Bosons with frustrated hopping on the cross-linked ladder at filling 1

Each site of the infinite cross-linked ladder (two legs, with both diagonals in every square) holds any number of bosons, n = b†b. A site has 2 leg bonds, 1 rung bond and 2 diagonal bonds.
H = Σ_leg K_ij + Σ_rung K_ij + 2 Σ_diagonal K_ij + Σ u_i, with K_ij = b_i†b_j + h.c. and u = 30n(n − 1).
Bound e, the lowest energy per site at mean density ⟨n⟩ = 1.

Bounds and percentage ranges are rounded outwards (lower ends down, upper ends up). Gaps and other percentages come from the printed numbers.

Anderson's bound writes H as a sum of overlapping cluster Hamiltonians h, each at least its lowest level. A chemical potential handles the density: replacing u by v = u − 4n shifts e by −4. Each h conserves N = Σ n, so small N can be diagonalized (levels at or near the minimum are rounded down, to certified floors). For the tail of large N, h is bounded by a sum of one-site floors, since ±K_ij ≤ n_i + n_j.
A leg bond has h = K₁₂ + (1/7)(v₁ + v₂). On |0, 2⟩, |1, 1⟩, |2, 0⟩ it is [52/7, √2, 0; √2, −8/7, √2; 0, √2, 52/7]. For N = 0…2 the lowest levels are 0, −1.571, −1.5866. For whole n the floor is (30/7)n² − (41/7)n ≥ 8n − 74/7 on each end, so h ≥ 8N − 148/7, which is at least 2.8571 from N = 3 on.
A rung bond has the same h as a leg bond.
A diagonal bond has 2 times the h of a leg bond.
So e ≥ 4 − 1.5866 + 1/2 × (−1.5866) − 3.1732 ≥ −1.554.

For the star of bonds around a site, let h be 0.81u − 22.63n at the centre, plus the mean of 0.04u − 0.08n + K over its 2 leg neighbours, plus 0.02u − 0.04n + 0.5K for its rung neighbour, plus the mean of 0.13u − 2.39n + 2K over its 2 diagonal neighbours. For N = 0…8 the lowest levels are 0, −22.756, −24.188, −25.387, −25.542, −25.6241, −25.623, −24.672, −23.58, and none is below −22.330 from there to N = 11. For whole n the floor is 24.3n² − 50.43n ≥ 2n − 28.13 on the centre, 0.6n² − 1.14n ≥ 2n − 4.02 on each of 2 tips, 0.6n² − 1.14n ≥ 2n − 4.02 on one tip and 1.95n² − 4.145n ≥ 2n − 4.49 on each of 2 tips, so h ≥ 2N − 49.17, which is at least −25.17 from N = 12 on. The stars add up to H with u replaced by u − 25.14n, so e ≥ 25.14 − 25.6241 ≥ −0.485.

Trial states bound e from above. The best Gutzwiller product of one-site states that was found has n = 1. On-site energy 0 and hopping 0 give e ≤ 0.000. Products of clusters of 2 sites, holding 1/2 of the diagonal bonds, give −0.132. Matrix-product states of bond dimension 2, 4, 8 and 12 give −0.117, −0.279, −0.334 and −0.335.

In the table, a cluster's bonds first have equal weights within a class, each with its share of its ends. Then each u, n and bond gets its own weight. The chemical potential is optimized for every entry. Sectors up to the listed N (lower for a row's smaller clusters) are certified one by one. A star's rim is the bonds among its tips. A 4-clique is four mutually bonded sites, and also counts as two triangles on one bond. An asterisk means that the tail's floor is reached, so a higher N could do better. Gaps from the reweighted bounds to −0.335 are relative to T = 0.646, the size of the hopping energy in the matrix-product state.
clusters | sites | N ≤ | states in the largest sector | e ≥ (equal) | e ≥ (reweighted) | gap | seconds
bonds | 2, 2, 2 | 24 | 25 | −1.553 | −1.553 | 189% | 0.4
pairs of adjacent bonds of one class + rung bonds | 3, 3, 2 | 6 | 28 | −1.152 | −1.028 | 107% | 0.3
triangles | 3 | 9 | 55 | −0.848 | −0.724* | 60% | 0.4
4-cliques | 4 | 8 | 165 | −0.632 | −0.632 | 46% | 0.08
two triangles on one bond | 4, 4, 4 | 8 | 165 | −0.637 | −0.576 | 37% | 1
stars | 6 | 11 | 4368 | −0.617 | −0.483* | 23% | 36
stars with their rims | 6 | 11 | 4368 | −0.452 | −0.376 | 6.3% | 27

Once averaged over the lattice's symmetries, a state has the same ⟨n⟩, ⟨u⟩ and ⟨K⟩ throughout each class, and reweighting exploits that. The optimum of the equally weighted stars with their rims has these uncertified averages:
part | averages | its best share of the class's u or K
α: 2 sites of degree 5 | ⟨n⟩ = 1.00, ⟨u⟩ = 0.51 | 0.88
β: 4 sites of degree 3 | ⟨n⟩ = 1.00, ⟨u⟩ = 0.33 | 0.12
4 leg bonds α–β | ⟨K⟩ = −0.16 | 1.00
1 rung bond α–α | ⟨K⟩ = 0.02 | 0.71
4 diagonal bonds α–β | ⟨K⟩ = −0.35 | 1.00
2 rung bonds β–β | ⟨K⟩ = −0.08 | 0.29
After reweighting, ⟨u⟩ = 0.39 on sites, ⟨K⟩ = −0.14 on leg bonds, ⟨K⟩ = −0.04 on rung bonds and ⟨K⟩ = −0.30 on diagonal bonds. Leaving the weights of n, of u or of the bonds unoptimized gives −0.422, −0.447 or −0.405. With all weights free, also making equivalent sites agree on every P(n) up to n = 4 adds nothing visible. At the reweighted optimum (−0.376) the 6-site cluster has N = 6, and P(n) ≈ 0.007, 0.987, 0.006, <0.001, … on a site of degree 5, against 0.005, 0.990, 0.005, <0.001, … in the matrix-product state. Thus −0.376 ≤ e ≤ −0.335, and the Gutzwiller bound is too high by 51% to 59% of T.

With the hopping scaled by s, using reweighted stars with their rims (the Gutzwiller bound stays at 0):
s | e ≥
1/4 | −0.024
1/2 | −0.093
3/4 | −0.210
5/4 | −0.592
3/2 | −0.859
2 | −1.554
As e is concave in s, the true hopping energy at s = 1 is at least (−0.592 + 0.335)/0.25 = −1.028 and at most (−0.335 + 0.21)/0.25 = −0.5.